Closed-walk bounds for the Γ-matrix Kitaev model on a modulated diamond lattice, K = (3, 2, 1, 2)

Spins 3/2, each with five anticommuting Hermitian matrices Γ that square to 1, sit on an infinite diamond lattice with a periodic pattern of couplings. Its 3D cell has six sites (A1, A2, B1 to B4), and A2(−1,0,0) is A2 shifted by (−1,0,0) cells. Each cell's twelve bonds form four symmetry classes:
class 1, K₁ = 3: A1–A2, A1–A2(−1,0,0) (making chains)
class 2, K₂ = 2: B1–B3, B2–B4 (making dimers)
class 3, K₃ = 1: A1–B2, A1–B3(0,1,1), A2–B1, A2–B4(1,0,1) (making three-site paths)
class 4, K₄ = 2: B1–B2(0,−1,0), B1–B2(1,−1,0), B3–B4, B3–B4(1,0,0) (making chains)
A site uses a different Γ for each of its bonds in H = Σ K ΓᵢΓⱼ. Bound the ground-state energy per site, e, without assuming a flux sector.

Bounds are rounded outwards (lower ones down, upper ones up), and any percentage after “over” down. Gaps come from the printed bounds.

Kitaev's mapping turns H into free Majorana fermions with conserved bond signs uᵢⱼ = −uⱼᵢ = ±1. For the best signs, e = −⟨|ε|⟩/2, averaged over the eigenvalues ε of Mᵢⱼ = iKuᵢⱼ. Row sums show |ε| ≤ 8. The moments μₙ = ⟨εⁿ⟩ count closed walks, and odd loops cancel against their reverses. Let w₁, w₂, w₃, w₄ be the mean product of iu around these loops, from −1 (π flux) to 1:
w₁: A1–A2–A1(1,0,0)–B2(1,0,0)–B1(0,1,0)–B2, four hexagons a cell
w₂: B1–B3–B4(1,0,0)–B3(1,0,0)–B1(1,0,0)–B2(1,−1,0), two hexagons a cell
w₃: A1–A2–B1–B3–B4–B2, four hexagons a cell
w₄: A1–B2–B1(0,1,0)–A2(0,1,0)–B4(1,1,1)–B3(0,1,1), two hexagons a cell
With ΣK² = 20 at A1 and 13 at B1,
  μ₂ = 46/3
  μ₄ = 1214/3
  μ₆ = 38044/3 + 288w₁ + 256w₂ + 192w₃ + 16w₄
  μ₈ = 1303238/3 + 27264w₁ + 18432w₂ + 17664w₃ + (5120/3)w₄ + (12160/3)v
where −1 ≤ v ≤ 1 averages the 18 further loops a cell that 8 steps can trace.

Cauchy–Schwarz gives e ≥ −√μ₂/2 ≥ −1.9579. An even polynomial that touches t = |ε| from above at 3 and 6 uses more:
  32076 + 6075t² − 108t⁴ + t⁶ − 26244t = (t − 3)²(t − 6)²(99 + 18t + t²) ≥ 0.
Averaging gives 26244⟨|ε|⟩ ≤ 282610/3 + 288w₁ + 256w₂ + 192w₃ + 16w₄, which is at most 284866/3, at w₁ = 1, w₂ = 1, w₃ = 1 and w₄ = 1. So e ≥ −142433/78732 > −1.8091.

For a trial sector, take u = 1 along each bond as listed, but −1 on A1–B2, repeated in every cell. Then w₁ = 1, w₂ = 1, w₃ = 1 and w₄ = 1, and this sector has μ₄ = 1214/3 and μ₆ = 40300/3. Hölder's inequality gives e ≤ −√(μ₂³/μ₄)/2 ≤ −1.4923, and polynomials under |ε| of degree 8, 12 and 32 give −1.6620, −1.7127 and −1.7532. An uncertified band sum is −1.7590.

Any even polynomial above |ε| on [0, 8] bounds e from below once every loop is given its worst flux. A linear program picks one of each degree, and Sturm's theorem checks it. The last two columns describe the uncertified optimum, and like the gap they use the loop relations.
degree | loop types | e ≥ | with loop relations | relative gap to −1.7532 | touches at t | w₁, w₂, w₃, w₄
2 | 0 | −1.9579 | −1.9579 | 12% | 3.9 | –
4 | 0 | −1.8734 | −1.8734 | 6.9% | 3.4, 8.0 | –
6 | 4 | −1.8062 | −1.8062 | 3.0% | 2.6, 6.0 | 1, 1, 1, 1
8 | 8 | −1.7973 | −1.7936 | 2.3% | 2.4, 5.6, 8.0 | 1, 1, 1, 1
10 | 35 | −1.7871 | −1.7783 | 1.4% | 2.0, 4.6, 6.6 | 1, 1, 1, 1
12 | 125 | −1.7869 | −1.7745 | 1.2% | 1.9, 4.3, 6.4, 8.0 | 1, 1, 1, 1
The 3106 loop relations at degree 12 are among the linear inequalities that follow when two loops' signs fix that of a third.

The best lower bound is the table's entry for degree 12 with loop relations, from a separate polynomial that isn't printed. So −1.7745 ≤ e ≤ −1.7532. At degree 12 with the loop relations, w₂ ≤ −0.31 would force e ≥ −1.7531, so over 34% of those hexagons have zero flux. The 0.0213 between the bounds is too wide for this energy argument to fix the sign of w₁, w₂ or w₃. Only w₁, w₂ and w₃ were tested in this way.